Ground state of 21 particles with the Yukawa repulsion exp(−2r)/r on a ring torus

21 identical classical particles lie on the torus (ρ − 3)² + z² = 1 (ρ is the distance from the z axis). Each of the 210 pairs adds v = exp(−2r)/r, with r the straight-line distance. Enclose the lowest energy E₀ over all configurations.

Bounds are rounded outwards (lower ones down, upper ones up). Gaps come from the printed bounds, and shares of the gap are rounded so that they add up.

The tangent in r² at r = 5.8 gives v ≥ 1.1536×10⁻⁵ − 2.9597×10⁻⁷r² (rounded outwards). All points lie in a ball of squared radius 16, so Σ_pairs r² ≤ 7056, and E₀ ≥ 0.0003. A regular 21-gon at ρ = 4 has the distances 1.192, 2.358, 3.471, 4.507, 5.441, 6.255, 6.928, 7.447, 7.799, 7.978. Unrounded, they give v = 0.0773, 0.00380, 0.000278, 2.70×10⁻⁵, 3.45×10⁻⁶, 5.90×10⁻⁷, 1.39×10⁻⁷, 4.57×10⁻⁸, 2.15×10⁻⁸, 1.48×10⁻⁸, so E₀ ≤ 1.71.

The best of 600 numerical descents (point group Cs), with its particles grouped by place on the meridian, and with distances and energies from the unrounded positions:
particles | ρ | z | azimuths φ (°) | nearest r | Σv within
5 | 2.45 to 2.56 | 0.84 to 0.9 | 35 103 171 241 325 | 1.89 to 1.99 | 0.00506
6 | 3.84 to 3.95 | 0.32 to 0.55 | 0 70 137 206 267 299 | 1.91 to 2.07 | 0.00596
5 | 3.77 to 3.9 | −0.64 to −0.44 | 36 103 171 237 329 | 1.89 to 1.99 | 0.00019
5 | 2.49 to 2.6 | −0.92 to −0.86 | 4 69 137 202 283 | 1.91 to 2.07 | 0.00467
Pairs between rows add 0.04963 (1 with 2), 0.05497 (1 with 3), 0.03739 (1 with 4), 0.03559 (2 with 3), 0.06105 (2 with 4), 0.04181 (3 with 4). The total, verified and rounded up, gives E₀ ≤ 0.2964.

Let K(x, x′) = Σ_m K_m(s, s′) cos m(φ − φ′), s being the place on the meridian. If each K_m is a positive semidefinite form in a few functions of s, then Σ_ij K, with i = j included, is a sum of squares. Subtracting it and sharing the one-body terms among the pairs gives E₀ ≥ 210 min [v − 2K(x, x′) + W(x) + W(x′)] with W = −K(x, x)/20. With functions adapted to the trial configuration above, a semidefinite program picks K at sampled positions, and the minimum is then bounded rigorously on small cells that cover all positions. Its dual, the relaxed optimum, is a pair distribution that no configuration need have. The table gives its (uncertified) particle count and mean z in zones cut midway between the rows above. Gaps are relative to 21a|v′(a)| = 1.11, with a = 1.93 the median nearest distance.
functions for m = 0, 1, … | relaxed optimum | lower bound | gap | seconds
4 2 1 1 | 0.51 at 0.89, 14.96 at 0.14, 5.2 at −0.46, 0.33 at −0.85 | 0.041 | 23% | 4.5
4 3 3 2 1 1 | 4.6 at 0.81, 7.2 at 0.33, 4.85 at −0.51, 4.35 at −0.83 | 0.152 | 13% | 3.9
6 5 5 3 3 2 2 1 1 | 5.58 at 0.84, 5.92 at 0.37, 3.96 at −0.55, 5.54 at −0.86 | 0.2561 | 3.6% | 4.8
8 7 7 7 5 5 4 3 3 2 1 1 | 4.61 at 0.78, 6.24 at 0.55, 5.78 at −0.63, 4.37 at −0.78 | 0.2835 | 1.2% | 6.0
10 9 9 9 9 9 7 7 6 5 4 3 3 2 1 1 | 4.72 at 0.86, 6.17 at 0.47, 5.43 at −0.55, 4.68 at −0.86 | 0.2908 | 0.50% | 12

A harmonic costs nothing on a thin ring where its own sum vanishes. On the trial's largest row, the unrounded angles give Σ_ij cos m(φ − φ′) = 0.51, 0.45, 0.19, 0.45, 16.86, 6.13, 2.7, 3.34, 0.93, 1.61, 26.19, 5.52, 3.52, 0.01 for m = 1 to 14. Of the best kernel's gap of 0.0056 (with shares from unrounded values), 38% is the trial's Σ_ij K, led by m = 1 (12%), m = 2 (8%) and m = 10 (5%). Passing from sampled positions to whole cells loses 10%, and the rest is pairs above the minimum.

In all, 0.2908 ≤ E₀ ≤ 0.2964, a gap of 0.50% against the tangent's 27%.